Band bottom of a face-centred cubic array of quantum dots with space group Fm3̄m

A particle in the infinite continuum has H = −∇²/(4π²) + V. The cell is spanned by perpendicular vectors of length 1, with extra translations (0, 1/2, 1/2), (1/2, 0, 1/2) and (1/2, 1/2, 0). With centres in fractional coordinates, V = −4 in balls of radius 0.11 centred at (0, 0, 0.2), (0, 0, 0.8), (0, 0.2, 0), (0, 0.3, 1/2), (0.2, 0, 0) and (0.3, 0, 1/2); and V = 0 elsewhere. Bound its least energy E₀.

Bounds are rounded outwards (lower ones down, upper ones up), and each term in a sum's upper bound is rounded up. Percentage widths come from the printed numbers.

The balls fill f = 24×(4π/3)×0.11³ ≈ 0.133807 of the cell. So ⟨V⟩ ≈ −0.53523, its variance is σ² ≈ 1.854, and −4 ≤ E₀ ≤ −0.535. Wave vectors are listed in the reciprocal basis, so exp(2πi G·r) is periodic for integers G = (h, j, l) that are all even or all odd, and |G|² = h² + j² + l². The ground state is periodic, and every wave but the constant has kinetic energy t = |G|² ≥ 3. Temple's bound fails, since 3 − 4 doesn't exceed ⟨V⟩. Capping all those t at 3 lowers H to 3 + V minus 3 times the projector on the constant. So E is a lower bound if 3 + V − E is positive, with harmonic mean at least 3. At E = −1.863 that mean is 1/(0.133807/0.863 + 0.866193/4.863) ≈ 3.0015.

The Fourier coefficients are V(G) = V f F S, where F = 3(sin x − x cos x)/x³ at x = 2π|G| × radius, and S is the mean of exp(−2πi G·r) over the centres. Let w sum |V(G)|² over a set of equivalent G, so that by Parseval the w total σ². Off the constant, H ≥ t − 4, so by the Schur complement any E below −1 with Σ w/(t − 4 − E) ≤ ⟨V⟩ − E is a lower bound. Try E = −1.313, with F and w calculated from unrounded values:

G | count | t | x | F | S | w | w/(t − 2.687) ≤
(1, 1, 1) | 8 | 3 | 1.20 | 0.864 | 0.309 | 0.1633 | 0.5218
(2, 0, 0) | 6 | 4 | 1.38 | 0.822 | 0.397 | 0.1828 | 0.1393
(2, 2, 0) | 12 | 8 | 1.95 | 0.666 | −0.206 | 0.0648 | 0.0122
(3, 1, 1) | 24 | 11 | 2.29 | 0.564 | −0.064 | 0.00887 | 0.0011
(2, 2, 2) | 8 | 12 | 2.39 | 0.532 | −0.809 | 0.4252 | 0.0457
(4, 0, 0) | 6 | 16 | 2.76 | 0.417 | 0.770 | 0.1772 | 0.0134
(3, 3, 1) | 24 | 19 | 3.01 | 0.342 | −0.436 | 0.1530 | 0.0094
(4, 2, 0) | 24 | 20 | 3.09 | 0.319 | 0.167 | 0.0194 | 0.0012

The remaining 0.659, or 36% of σ², has t ≥ 24 and adds at most 0.0310. The total, 0.7751, is under ⟨V⟩ − E ≥ 0.7777, so E₀ ≥ −1.313, which beats −1.863.

In real space, cut out a ball of radius 0.141 around each dot, with a free (Neumann) wall, which can only lower the energy. These don't overlap, and H ≥ 0 between them. At E = −1.999 the radial solution sin(qr)/r has q ≈ 8.888, no node, and u′/u ≈ −3.0997 at r = 0.11. The outer solution, with decay rate 8.88354 and no slope at the wall, has the lower value −3.1004 there. Joined, they make a positive u with Hu ≥ Eu, so E₀ ≥ −1.999, which is no better than −1.313.

Now keep all waves below t = Λ, and write [g] for a function's matrix in them. Schur's bound subtracts ([V²] − [V]²)/(Λ − 4 − E) from [V]. Capping the kinetic energy at Λ replaces [V] by [1/(Λ + V − E)]⁻¹ − Λ + E, since a positive g is at least [1/g]⁻¹. Either way, E is a lower bound if t plus that matrix has no eigenvalue below E.

waves | Λ | Ritz (upper) | Schur | capped | width/(⟨V⟩ − E₀) | time
1 | 3 | −0.53 | −2.15 | −1.87 | 601% | 4 ms
15 | 8 | −0.64 | −1.09 | −1.00 | 161% | 3 ms
59 | 16 | −0.70 | −0.84 | −0.82 | 54% | 6 ms
169 | 32 | −0.753 | −0.779 | −0.778 | 11% | 29 ms
411 | 56 | −0.755 | −0.768 | −0.768 | 5.8% | 0.2 s
965 | 99 | −0.7583 | −0.7631 | −0.7630 | 2.1% | 1.8 s

So −0.7630 ≤ E₀ ≤ −0.7583. The table's percentages take ⟨V⟩ − E₀ as 0.22307. From 169 waves on, the width falls about as Λ^−1.5. The Ritz state has kinetic energy 0.27, and 26% of its weight in the balls, which fill 13%.

Second-order perturbation theory has Σw/t ≈ 0.0544 + 0.0457 + 0.0081 + 0.0008 + 0.0354 + 0.0111 + 0.0081 + 0.0010, plus at most 0.0275. Its energy, in [−0.728, −0.699], is provably too high.

At other strengths:

V scaled by | ⟨V⟩ | capped, one wave | E₀ from 411 waves
−1 | 0.535 | 0.237 | [0.3947, 0.3999]
0.25 | −0.134 | −0.184 | [−0.1459, −0.1453]
1 | −0.535 | −1.863 | [−0.768, −0.755]
4 | −2.141 | −13.477 | [−6.92, −6.65]